Is there a bond in the 8iσ state of LiHe⁴⁺?

An electron in ℝ³ has H = −½Δ − 3/r_A − 2/r_B in atomic units, with A and B fixed R apart. In ξ = (r_A+r_B)/R and η = (r_B−r_A)/R, the level that becomes 8i in the united atom, 8iσ, has axial angular momentum m = 0, one node in ξ and 6 nodes in η. With its energy E(R), does W = E + 6/R have a well, or dip under its limit at infinite R?

Bounds are rounded outwards (lower ones down, upper ones up), with distances after "good to" rounded up. The percentage and the limit on t come from the printed numbers, and are rounded down.

The levels 2sσ, 3pσ, … differ only in η nodes and never cross. At large R the first 6 go to A's n = 2 to 5 and B's n = 2 to 3, so 8iσ ends at −1/8 on B (in a tie B's state is lower, as it feels the larger neighbour), with n = 4 and parabolic numbers n₁ = 1, n₂ = 2. There W ≈ −1/8 + 3/R − 9/R² + 54/R³ (uncertified), which repels at long range through the charges 3 and 1 of the fragments.

With E = −2p²/R², 2r_Ar_B(H−E) is the sum of X = −∂(ξ²−1)∂ + p²(ξ²−1) − 5Rξ on ξ > 1 and Y = −∂(1−η²)∂ + p²(1−η²) − Rη on |η| < 1. X's second eigenvalue α and Y's seventh β grow with p and cancel at the level, so 8iσ lies above a trial energy exactly when α + β > 0 there. On Laguerre and Legendre series, X and Y are diagonal plus a sum of squares. Dropping the squares beyond a cut gives exact floors under α and β, and zeroing the coefficients beyond it gives ceilings. At R = 39, cuts at N Laguerre and L Legendre terms give:
N | L | W ≥ | W ≤ | above −1/8?
3 | 8 | −0.3116 | −0.0269 | undecided
3 | 10 | −0.1764 | −0.0474 | undecided
3 | 12 | −0.0976 | −0.0535 | yes
3 | 14 | −0.0584 | −0.0542 | yes
4 | 14 | −0.0550 | −0.0544 | yes

By the virial theorem the product RE falls as R grows, with slope −⟨−½Δ⟩. So a floor under E at R keeps W ≥ −1/8 inwards as far as (RE + 6)/(−1/8). From R = 150:
E(150) ≥ −0.146, so RW ≥ 150×(−0.146) + 6 = −15.9, good to 128.
E(128) ≥ −0.149, so RW ≥ 128×(−0.149) + 6 = −13.072, good to 105.
E(105) ≥ −0.155, so RW ≥ 105×(−0.155) + 6 = −10.275, good to 83.
E(83) ≥ −0.163, so RW ≥ 83×(−0.163) + 6 = −7.529, good to 61.
E(61) ≥ −0.177, so RW ≥ 61×(−0.177) + 6 = −4.797, good to 39.
E(39) ≥ −0.209, so RW ≥ 39×(−0.209) + 6 = −2.151, good to 18.
E(18) ≥ −0.28, so RW ≥ 18×(−0.28) + 6 = 0.96, which isn't negative.
These 7 steps (70 ms) prove W ≥ −1/8 for all R ≤ 150. They exclude neither a well above −1/8 nor one beyond 150. The 3/R alone would allow steps of 3/(1/8) ≈ 24; the first is 22, and the shortest but the last 21.

At R = 39, E ≤ −0.20834 lies at least 0.0833 under −1/8, which is at least 54.1% of the repulsion 6/39. Multiplying both charges by t and dividing R by t multiplies E by t² and the repulsion by t³, so 8iσ would dip under its limit for t < 0.541.